The equation of state of the spinless t–V model on the triangular tube

Spinless fermions move on an infinite one-dimensional lattice with sites A, B and C in each cell. Each cell's bonds, with the far end's cell offset in brackets, are of two types:
  α (legs): A–A(1), B–B(1), C–C(1), with t = 1
  β (rungs): A–B, A–C, B–C, with t = 2
Each site has four bonds.

  H = Σ_bonds [−t T_ij + V n_i n_j],

with T_ij = c†_i c_j + h.c. and n_i = c†_i c_i. Here V = −0.5. Let e(n) be the ground-state energy per site at n fermions per site. What do bounds on it prove about the chemical potential, the charge gap at n = 1/3 and phase separation?

Bounds are rounded outwards (lower ones down, upper ones up), the lines' intercepts down and trial values Φ up. Percentages come from the printed numbers.

Lower bounds come from Anderson's argument. In a symmetry-averaged state equivalent terms have equal means, so one cell of H − μ Σ n_i has the same mean as any cluster operator h with the same total coefficient for each type of term. That mean is at least the lowest level of h over all particle numbers. All sites are equivalent. The coefficients are optimized on the sites A0 B0 C0 A1 B1 C1, and then on A0 B0 C0 A1 B1 C1 A2 B2 C2 A3 B3 C3 A4, in 2 s a point. Sites are named by position, so B1 is site B of cell 1. Upper bounds are from matrix-product states of bond dimension up to 56. The gap between the two is given relative to the energy that the upper bound gains over uncorrelated sites, filled at random.

At n = 1/3, with sites numbered from 1 as listed, the coefficients on six sites, at μ = −0.954, round to
  h = −3(T_14 + T_25 + T_36)/3 − 6(T_12 + T_13 + T_23 + T_45 + T_46 + T_56)/6 − 1.5(n_1 n_4 + n_2 n_5 + n_3 n_6)/3 − 1.5(n_1 n_2 + n_1 n_3 + n_2 n_3 + n_4 n_5 + n_4 n_6 + n_5 n_6)/6 + 2.862(n_1 + n_2 + n_3 + n_4 + n_5 + n_6)/6.
With 0, 1, 2, … fermions the lowest levels are about 0.00, −2.52, −3.222, −3.17, −3.221, −1.62, −0.14. The proved minimum gives e ≥ [−3.2222 − 0.954]/3 ≥ −1.3921.

The table's other lower bounds, including all those on 13 sites, come from separate certificates that are not shown. Unless stated otherwise, what follows uses the better lower bound in each row. Each certificate holds at every density, as a line of slope μ below e(n).
n | lower bound, 6 sites | lower bound, 13 sites | upper bound | uncorrelated sites | gap | the better bound's line
1/9 | −0.6667 | −0.6414 | −0.6302 | −0.0123 | 1.8% | −0.0736 − 5.111n
1/6 | −1.0001 | −0.9056 | −0.8874 | −0.0278 | 2.1% | −0.236 − 4.018n
1/3 | −1.3921 | −1.3906 | −1.3905 | −0.1111 | 0.0078% | −0.9113 − 1.438n
4/9 | −1.4980 | −1.4899 | −1.4785 | −0.1975 | 0.89% | −1.0957 − 0.887n
1/2 | −1.5509 | −1.5366 | −1.5095 | −0.2500 | 2.2% | −1.3206 − 0.432n
2/3 | −1.7097 | −1.5348 | −1.5011 | −0.4444 | 3.2% | −1.9888 + 0.681n
7/9 | −1.4732 | −1.4162 | −1.3952 | −0.6049 | 2.7% | −2.4872 + 1.377n
5/6 | −1.3549 | −1.3329 | −1.3141 | −0.6944 | 3.0% | −2.6571 + 1.589n
8/9 | −1.2366 | −1.2288 | −1.2180 | −0.7901 | 2.5% | −3.0591 + 2.059n
Exactly, e(0) = 0 and e(1) = −1.

Since e is convex, its slopes on either side of n lie between those of any chords to a lower and a higher density. The best chords give:
  n = 1/9: μ ≥ (−0.6414 − 0)/(1/9) ≥ −5.78 and μ ≤ (−0.8874 + 0.6414)/(1/18) ≤ −4.42
  n = 1/6: μ ≥ (−0.9056 + 0.6302)/(1/18) ≥ −4.96 and μ ≤ (−1.3905 + 0.9056)/(1/6) ≤ −2.90
  n = 1/3: μ ≥ (−1.3906 + 0.8874)/(1/6) ≥ −3.02 and μ ≤ (−1.4785 + 1.3906)/(1/9) ≤ −0.79
  n = 4/9: μ ≥ (−1.4899 + 1.3905)/(1/9) ≥ −0.90 and μ ≤ (−1.5095 + 1.4899)/(1/18) ≤ −0.35
  n = 1/2: μ ≥ (−1.5366 + 1.3905)/(1/6) ≥ −0.88 and μ ≤ (−1.5011 + 1.5366)/(1/6) ≤ 0.22
  n = 2/3: μ ≥ (−1.5348 + 1.5095)/(1/6) ≥ −0.16 and μ ≤ (−1.3952 + 1.5348)/(1/9) ≤ 1.26
  n = 7/9: μ ≥ (−1.4162 + 1.5011)/(1/9) ≥ 0.76 and μ ≤ (−1.2180 + 1.4162)/(1/9) ≤ 1.79
  n = 5/6: μ ≥ (−1.3329 + 1.3952)/(1/18) ≥ 1.12 and μ ≤ (−1 + 1.3329)/(1/6) ≤ 2.00
  n = 8/9: μ ≥ (−1.2288 + 1.3141)/(1/18) ≥ 1.53 and μ ≤ (−1 + 1.2288)/(1/9) ≤ 2.06
The charge gap at n = 1/3, the jump of the slope, is at most −0.79 + 3.02 = 2.23. Chords cannot show that it is positive.

If two densities coexist, e is linear between them. That rules out these pairs, and any that enclose them:
  0 and 1/6: mixed with weights 1/3 and 2/3, they have energy at least −0.6038, but e(1/9) ≤ −0.6302;
  1/9 and 1/3: mixed with weights 3/4 and 1/4, they have energy at least −0.8287, but e(1/6) ≤ −0.8874;
  1/6 and 4/9: mixed with weights 2/5 and 3/5, they have energy at least −1.2562, but e(1/3) ≤ −1.3905;
  4/9 and 2/3: mixed with weights 3/4 and 1/4, they have energy at least −1.5012, but e(1/2) ≤ −1.5095;
  1/2 and 7/9: mixed with weights 2/5 and 3/5, they have energy at least −1.4644, but e(2/3) ≤ −1.5011;
  2/3 and 8/9: mixed with weights 1/2 and 1/2, they have energy at least −1.3818, but e(7/9) ≤ −1.3952;
  7/9 and 1: mixed with weights 1/2 and 1/2, they have energy at least −1.2081, but e(8/9) ≤ −1.2180.

At a given μ the density minimizes e − μn. A line a + sn and a trial value Φ of e − μn then require a + (s − μ)n ≤ Φ.
  At μ = −3.5 the state with n = 1/6 reaches −0.3040, so n ≥ (−0.3040 + 0.0736)/(−5.111 + 3.5) ≥ 0.14 and n ≤ (−0.3040 + 0.9113)/(−1.438 + 3.5) ≤ 0.30.
  At μ = −2 the state with n = 1/3 reaches −0.7238, so n ≥ (−0.7238 + 0.2360)/(−4.018 + 2) ≥ 0.24 and n ≤ (−0.7238 + 0.9113)/(−1.438 + 2) ≤ 0.34.
  At μ = −1 the state with n = 1/3 reaches −1.0571, so n ≥ (−1.0571 + 0.9113)/(−1.438 + 1) ≥ 0.33 and n ≤ (−1.0571 + 1.0957)/(−0.887 + 1) ≤ 0.35.
  At μ = 0.5 the state with n = 2/3 reaches −1.8344, so n ≥ (−1.8344 + 1.3206)/(−0.432 − 0.5) ≥ 0.55 and n ≤ (−1.8344 + 2.4872)/(1.377 − 0.5) ≤ 0.75.